Ising model on the hyperoctagon lattice, with J₁, J₂, J₃, J₄ and h

The infinite hyperoctagon lattice has sites (1,0,−1), (0,0,0), (−1,1,0), (0,−1,1), repeated with periods (2,2,2), (2,−2,2) and (−2,2,2), with metric R² = x² + y² + z². Each site has a spin σ = ±1, and H = Σ J σᵢσⱼ − Σ h σᵢ, counting each pair once, with couplings labelled by symmetry class.

class | R² | example | pairs per site
1 | 2 | (0,0,0) to (−1,1,0) | 3/2
2 | 6 | (2,1,−1) to (0,0,0) | 3
3 | 10 | (0,0,0) to (3,1,0) | 3
4 | 12 | (0,0,0) to (−2,2,2) | 3

Bound the ground-state energy per site, E₀, for (J₁, J₂, J₃, J₄, h) = (3, 2, 1, 1, 16), (10, 3, −3, −1, 15), (−3, 2, −1, 1, 1) and (4, −1, −1, −1, 1).

With spatial averages M = ⟨σ⟩ and C = ⟨σᵢσⱼ⟩, the energy per site is E = (3/2)J₁C₁ + 3J₂C₂ + 3J₃C₃ + 3J₄C₄ − hM. An inequality that holds in every state of a small cluster can be averaged over all the cluster's symmetry images. That makes it a linear constraint on these moments in any configuration, periodic or not. Below, a, b, c, … are the values on a cluster's sites, in order, and brackets give the classes of their pairs. Each step adds a constraint that the last optimum violates, and minimizes E again. The steps were picked from a wider search, with the final certificate known.

For (3, 2, 1, 1, 16), E = −16M + (9/2)C₁ + 6C₂ + 3C₃ + 3C₄. Term by term, E ≥ −65/2 at the moments (M, C₁, C₂, C₃, C₄) = (1, −1, −1, −1, −1).
On the pair a (0,0,0), b (−1,1,0) [in class 1], L₁ = ⟨(1−a)(1−b)⟩ = 1 − 2M + C₁ ≥ 0. It was −2 at the last optimum; now linear programming gives E ≥ −47/2 at (1, 1, −1, −1, −1).
On (0,0,0), (3,1,0) [in class 3], L₂ = ⟨(1−a)(1−b)⟩ = 1 − 2M + C₃ ≥ 0. It was −2; now E ≥ −35/2 at (1, 1, −1, 1, −1).
On (0,0,0), (−2,2,2) [in class 4], L₃ = ⟨(1−a)(1−b)⟩ = 1 − 2M + C₄ ≥ 0. It was −2; now E ≥ −33/2 at (0, −1, −1, −1, −1).
On the equilateral triangle a (1,0,−1), b (−1,1,0), c (0,−1,1) [all pairs in class 2], ⟨(a+b+c)²⟩ = 3 + 6C₂ ≥ 1, as the sum is odd, so L₄ = 1 + 3C₂ ≥ 0. It was −2; now E ≥ −25/2 at (0, −1, −1/3, −1, −1).
On (1,0,−1), (0,0,0), (−1,1,0) [ab, bc in class 1; ac in 2], (a+b+c)² ≥ 1 gives L₅ = 1 + 2C₁ + C₂ ≥ 0. It was −4/3; now E ≥ −65/6 at (1/3, −1/3, −1/3, −1/3, −1/3).
On the tetrahedron a (1,0,−1), b (0,0,0), c (−1,1,0), d (−1,2,1) [ab, bc, cd in 1; ac, bd in 2; ad in 4], ⟨(a+b+c+d−1)²⟩ = 5 − 8M + 6C₁ + 4C₂ + 2C₄ ≥ 1, so L₆ = 2 − 4M + 3C₁ + 2C₂ + C₄ ≥ 0. It was −4/3; now E ≥ −55/6 at (2/3, 1/3, −1/3, 1/3, 1/3).
On a (1,0,−1), b (−2,1,−1), c (0,0,0), d (0,−1,1), e (−1,2,1) [ac, cd in 1; ad, bc, be, ce in 2; ab, de in 3; ae, bd in 4], ⟨(a+b+c+d+e−2)²⟩ = 9 − 20M + 4C₁ + 8C₂ + 4C₃ + 4C₄ ≥ 1, so L₇ = 2 − 5M + C₁ + 2C₂ + C₃ + C₄ ≥ 0. It was −1; now E ≥ −41/6 at (1/3, −1/3, −1/3, −1/3, 1).
The certificate is E + 41/6 = (1/6)L₁ + (2/3)L₂ + (2/3)L₆ + (7/3)L₇, in which no term is negative. From above, a search of periodic cells suggests σ = −1 only where 3x + 2z ≡ 0, 3, 4, 7 mod 12 (24-site cell). Per cell 24 of 36, 24 of 72, 48 of 72 and 48 of 72 pairs are antiparallel, and the moments are (1/3, −1/3, 1/3, −1/3, −1/3), so E₀ = −41/6.
Relative to the ordering energy (a uniformly random configuration’s energy minus this one’s), 41/6, the gap went 376%, 244%, 156%, 141%, 83%, 59%, 34%, 0, and dropping one constraint reopens it to 2.4% (L₁), 3.9% (L₂), 5.6% (L₆) or 34% (L₇). The simpler choice of σ = −1 only at (3,1,0), (0,3,1), (1,0,3), with periods (4,0,0), (0,4,0), (0,0,4) (8-site cell) has moments (1/4, −1/2, 1/2, −1/2, −1/2), so the certificate's nonzero term is L₇ = 1/4, and it lies (7/3)·(1/4) = 7/12 above the lower bound.

For (10, 3, −3, −1, 15), E = −15M + 15C₁ + 9C₂ − 9C₃ − 3C₄. With L₁ to L₇, E ≥ −25 at (1/3, −1/3, −1/3, 1, 1).
On (1,−1,−2), (0,0,0), (3,1,0) [ab in 2; bc in 3; ac in 4], (a+b−c)² ≥ 1 gives L₈ = 1 + C₂ − C₃ − C₄ ≥ 0. It was −4/3; now E ≥ −99/5 at (1/5, −3/5, 1/5, 1, 1/5).
On the tetrahedron a (3,2,1), b (3,1,0), c (0,0,0), d (0,3,1) [ab in 1; bc, cd, da in 3], one of a ≠ b, b = c, c = d, d = a must fail. Their failure rates obey (1 + C₁)/2 + 3(1 − C₃)/2 ≥ 1, or L₉ = 2 + C₁ − 3C₃ ≥ 0. It was −8/5; now E ≥ −69/4 at (1/4, −1/2, 0, 1/2, 1/2).
On the centred triangle a (1,0,−1), b (0,0,0), c (−1,1,0), d (0,−1,1) [ab, bc, bd in 1; ac, ad, cd in 2], ⟨(a+b+c+d−1)²⟩ = 5 − 8M + 6C₁ + 6C₂ ≥ 1, so L₁₀ = 2 − 4M + 3C₁ + 3C₂ ≥ 0. It was −1/2; now E ≥ −83/5 at (1/5, −3/5, 1/5, 7/15, 11/15).
On the tetrahedron a (2,1,−1), b (0,0,0), c (−1,1,0), d (0,−1,1) [bc, bd in 1; ab, cd in 2; ac in 3; ad in 4], ⟨(b+c+d−a−1)²⟩ = 5 − 4M + 4C₁ − 2C₃ − 2C₄ ≥ 1, so L₁₁ = 2 − 2M + 2C₁ − C₃ − C₄ ≥ 0. It was −4/5; now E ≥ −163/11 at (1/11, −5/11, −1/11, 17/33, 13/33).
On the sites of L₇, ⟨(a−b+c+d−e)²⟩ = 5 + 4C₁ − 4C₃ − 4C₄ ≥ 1, so L₁₂ = 1 + C₁ − C₃ − C₄ ≥ 0. It was −4/11; now E ≥ −29/2 at (1/2, 0, 0, 2/3, 1/3).
The certificate is E + 29/2 = (7/4)L₁ + (3/8)L₈ + 2L₉ + (23/8)L₁₀ + (21/8)L₁₂. Take σ = −1 only at (3,1,0), (0,−1,1), (−1,2,1), with periods (2,2,2), (4,0,−4), (0,4,−4) (12-site cell). Per cell 9 of 18, 18 of 36, 6 of 36 and 12 of 36 pairs are antiparallel, which matches the optimum, so E₀ = −29/2.
Relative to the ordering energy, 29/2, the gap went 72%, 37%, 19%, 14%, 2.2%, 0, and dropping one constraint reopens it to 1.5% (L₈), 14% (L₉), 7.2% (L₁₀) or 2.2% (L₁₂). Dropping just L₁ costs nothing. For general couplings the multipliers are (3h − 3J₁ − 6J₂ − 2J₃ − 4J₄)/4 on L₁, (6J₂ + 3h − 9J₁ − 6J₃ − 12J₄)/8 on L₈, J₄ − J₃ on L₉, (3J₁ + 6J₂ + 2J₃ + 4J₄ − h)/8 on L₁₀ and (9J₁ − 6J₂ + 6J₃ − 12J₄ − 3h)/8 on L₁₂. Varying h alone, the proof holds for 14 ≤ h ≤ 22.

For (−3, 2, −1, 1, 1), E = −M − (9/2)C₁ + 6C₂ − 3C₃ + 3C₄. With L₁ to L₁₂, E ≥ −25/2 at (0, 1, −1/3, 1, −1).
On (1,0,−1), (0,0,0), (3,1,0) [ab in 1; ac in 2; bc in 3], (a−b+c)² ≥ 1 gives L₁₃ = 1 − C₁ + C₂ − C₃ ≥ 0. It was −4/3; now E ≥ −17/2 at (0, 1, −1/3, −1/3, −1).
On the sites of L₈, (a+b+c)² ≥ 1 gives L₁₄ = 1 + C₂ + C₃ + C₄ ≥ 0. It was −2/3; now E ≥ −15/2 at (0, 1, 0, 0, −1).
The certificate is E + 15/2 = (1/2)L₃ + (9/2)L₁₃ + (3/2)L₁₄ + (1 + C₄). Take σ = −1 only where x ≡ 0, 3 mod 4 (8-site cell). Per cell 4 of 12, 16 of 24, 8 of 24 and 24 of 24 pairs are antiparallel, and the moments are (0, 1/3, −1/3, 1/3, −1), so E₀ = −15/2.
Relative to the ordering energy, 15/2, the gap went 67%, 13%, 0, and dropping one constraint reopens it to 5.3% (L₃), 67% (L₁₃) or 13% (L₁₄). The simpler choice of σ = +1 everywhere has moments (1, 1, 1, 1, 1), so the certificate's nonzero terms are L₁₄ = 4 and 1 + C₄ = 2, and it lies (3/2)·4 + 2 = 8 above the lower bound.

For (4, −1, −1, −1, 1), E = −M + 6C₁ − 3C₂ − 3C₃ − 3C₄. With L₁ to L₁₄, E ≥ −9 at (0, −1, 1, 1/3, −1/3).
On the sites of L₁₃, (a+b−c)² ≥ 1 gives L₁₅ = 1 + C₁ − C₂ − C₃ ≥ 0. It was −4/3, but (0, −1, 1, −1, 1) still reaches −9.
On (0,0,0), (−1,1,0), (1,−1,2) [ab in 1; ac in 2; bc in 4], (a+b−c)² ≥ 1 gives L₁₆ = 1 + C₁ − C₂ − C₄ ≥ 0. It was −2; now E ≥ −28/5 at (1/5, −3/5, 1/5, 1/5, 1/5).
On a cluster of 14 sites, optimized weights (not listed), checked on all 2¹⁴ states, give L₁₇ = 24 + 27C₁ − 14C₂ − 20C₃ − 13C₄ ≥ 0. It was −8/5; now E ≥ −59/11 at (2/11, −7/11, 3/11, 1/11, 1/11).
The certificate is E + 59/11 = (1/2)L₁ + (17/88)L₅ + (1/22)L₁₅ + (95/88)L₁₆ + (13/88)L₁₇. Take σ = −1 only at (0,0,−4), (3,1,−4), (1,−1,−2), (2,2,−2), (5,3,−2), (5,0,−1), (−2,1,−1), (1,4,−1), (−2,5,−1), (3,−3,0), (−8,0,0), (−4,0,0), (0,0,0), (3,1,0), (7,1,0), (0,−5,1), (4,−1,1), (−4,3,1), (0,3,1), (−1,6,1), (3,6,1), (1,−1,2), (−6,2,2), (−2,2,2), (2,2,2), (1,7,2), (2,−3,3), (−3,0,3), (5,0,3), (−2,5,3), (0,−4,4), (0,0,4), (3,1,4), (−1,−2,5), (−1,2,5), (2,−2,6), (2,2,6), (1,0,7), (0,3,9), with periods (4,4,4), (8,0,−8), (0,8,−8) (96-site cell). Per cell 117 of 144, 106 of 288, 130 of 288 and 130 of 288 pairs are antiparallel, and the moments are (3/16, −5/8, 19/72, 7/72, 7/72), so −59/11 ≤ E₀ ≤ −85/16. The gap, (17/88)·(1/72) + (1/22)·(1/72) + (95/88)·(1/72) + (13/88)·(2/9) = 9/176, comes from L₅ = 1/72, L₁₅ = 1/72, L₁₆ = 1/72 and L₁₇ = 2/9. The search did not close it.
Relative to the ordering energy, 85/16, the gap went 69%, 69%, 5.4%, 0.96%, and dropping one constraint widens it to 1.3% (L₁), 1.6% (L₁₅), 28% (L₁₆) or 5.4% (L₁₇). Dropping just L₅ costs nothing. The simpler choice of σ = −1 only where 5x + 2y − z ≡ 0, 1, 8, 10 mod 12 (12-site cell) has moments (1/6, −2/3, 1/3, 0, 0), so the certificate's nonzero term is L₁₇ = 4/3, and it lies (13/88)·(4/3) = 13/66 above the lower bound.

The searches whose results were kept took 2 s.